Bounds on ground-state correlations in the ionic t–V model on the two-leg ladder at n = 1/2

Spinless fermions move on an infinite one-dimensional lattice with sites A, B, C and D in each cell. Each cell's bonds, with the far end's cell offset in brackets, are of two types:
  α (legs): A–C, B–D, C–A(1), D–B(1), with t = 1
  β (rungs): A–B, C–D, with t = 2
Each site has three bonds.

  H = Σ_bonds [−t T_ij + V q_i q_j] + Σ_sites ε q_i,

with T_ij = c†_i c_j + h.c. and q_i = n_i − ½. Here V = 2; ε = −2 on A and D; ε = 2 on B and C. There are n = 1/2 fermions per site, or 2 per cell, and e is the ground-state energy per site. What can be proved about ⟨q(A0)⟩ and ⟨T(A0,C0)⟩ and about other local means, in any ground state averaged over the translations and point symmetries of H? Sites are named by position, so B1 is site B of cell 1.

Bounds and proved ranges are rounded outwards (lower ends down, upper ends up). Percentages come from the printed numbers.

Averaging also over the particle–hole symmetry changes none of the means bounded here. The state's expectation values (moments) have the given density, and obey four more kinds of constraint. Minimizing and maximizing a mean over all symmetric moments that do so is a semidefinite program, whose dual certifies the range.

Positivity: ⟨O†O⟩ ≥ 0 for every O on one bond, and for all linear combinations of the following. Operators are taken from windows: those of radius 0 to 9, counted in bonds, around the sites A0 B0 C0 D0 A1 B1 hold 6, 10, 14, 18, …, 38 and 42 sites. The largest supplies c_i. That of radius 6 supplies n_i; c†_i c_j; c_i c_j; q_i c_j. Here a pair i, j is a bond. Adjoints are included. Positivity is also imposed for all O on the sites A0 B0 C0 D0 A1 B1. These involve 621 moments and give e ≥ −2.081217.

Energy: a ground state lies below every trial state. Uncorrelated sites, filled at random so as to minimize just the on-site terms, have energy −1.75. A Hartree–Fock state with about equal densities on equivalent sites gives e ≤ −2.080167. A matrix-product state of bond dimension 16 gives e ≤ −2.081093. So the moments' energy is held below −2.081093.

Stationarity: ⟨[H, O]⟩ = 0 for every number-conserving O. A search among O of low degree gave 21 independent equations with no new moments, raising the bound to −2.081214. Examples follow.
O = c†_i c_j − h.c., with i = B0, j = A0, gives after merging equivalent terms
  −4⟨q(A0)⟩ + 4⟨q(B0)⟩ + 4⟨T(A0,B0)⟩ − 2⟨T(A0,D0)⟩ + 2⟨T(B0,C0)⟩ − 4⟨q(C0) T(A0,B0)⟩ + 4⟨q(D0) T(A0,B0)⟩ = 0.
From the best trial state's unrounded means these terms are about −1.7303, −1.7303, 1.6682, 0.1616, 0.1616, 0.7346 and 0.7346, which cancel to four decimals. Without stationarity, the moments found at the lowest and highest ⟨q(A0)⟩ make it 0.08 and −0.08.
O = c†_i c_j − h.c., with i = C1, j = A1, gives after merging equivalent terms
  −2⟨q(A1)⟩ + 2⟨q(B1)⟩ + 4⟨T(A1,C1)⟩ − 2⟨T(A1,D1)⟩ + 2⟨T(B1,C1)⟩ − ⟨T(A1,A2)⟩ + ⟨T(C0,C1)⟩ − 2⟨q(B1) T(A1,C1)⟩ + 2⟨q(D1) T(A1,C1)⟩ + 2⟨q(A1) T(C1,A2)⟩ − 2⟨q(C0) T(A1,C1)⟩ = 0.
From the best trial state's unrounded means these terms are about −0.86514, −0.86514, 0.70508, 0.16158, 0.16158, 0.00910, 0.00910, 0.18928, 0.18928, 0.15264 and 0.15264, which cancel to five decimals. Without stationarity, the moments found at the lowest and highest ⟨q(A0)⟩ make it 0.03 and −0.03.

Stability: the state is a ground state of H − μN for some chemical potential μ, so ⟨O†[H − μN, O]⟩ ≥ 0. This is imposed for linear combinations of one-site operators from the window of radius 6. Particle–hole symmetry allows μ = 0, so they may add or remove particles. For Hermitian O it is the sum rule ⟨[O, [H, O]]⟩ ≥ 0:
  O = q(A0) gives 2⟨T(A0,B0)⟩ + 2⟨T(A0,C0)⟩ ≥ 0.

The table has the proved ranges as constraints are added, and then as some are weakened again.
constraints | ⟨q(A0)⟩ | ⟨T(A0,C0)⟩ | seconds
single bonds and energy | −0.2263 to 0.4925 | −0.0832 to 1.0000 | <0.1
positivity and energy | 0.4298 to 0.4350 | 0.1697 to 0.1832 | 12
+ stationarity | 0.4323 to 0.4327 | 0.1758 to 0.1771 | 10
+ stability | 0.4323 to 0.4327 | 0.1758 to 0.1771 | 9
no energy ceiling | 0.2722 to 0.4328 | 0.1573 to 0.2015 | 9
no energy ceiling and no stability | −0.2637 to 0.4328 | −0.4280 to 0.4702 | 6

With all constraints, the proved ranges are these, beside uncertified values.
mean | bonds apart | proved range | best trial state | mean field
⟨q(A0)⟩ | 0 | 0.4323 to 0.4327 | 0.4326 | 0.4335
⟨T(A0,C0)⟩ | 1 | 0.1758 to 0.1771 | 0.1763 | 0.1772
⟨T(A0,B0)⟩ | 1 | 0.4164 to 0.4175 | 0.4171 | 0.4138
⟨q(A0) q(B0)⟩ | 1 | −0.2306 to −0.2303 | −0.2305 | −0.2307
⟨q(A0) q(C0)⟩ | 1 | −0.1963 to −0.1960 | −0.1961 | −0.1958

The ranges prove, for instance, ⟨T(A0,B0)⟩ > ⟨T(A0,C0)⟩ and ⟨q(A0) q(C0)⟩ > ⟨q(A0) q(B0)⟩. They exclude the mean-field value of ⟨q(A0)⟩, ⟨T(A0,C0)⟩, ⟨T(A0,B0)⟩, ⟨q(A0) q(B0)⟩ and ⟨q(A0) q(C0)⟩. The energy itself is known to 0.037% of the 0.331093 gained over the uncorrelated sites: −2.081214 ≤ e ≤ −2.081093.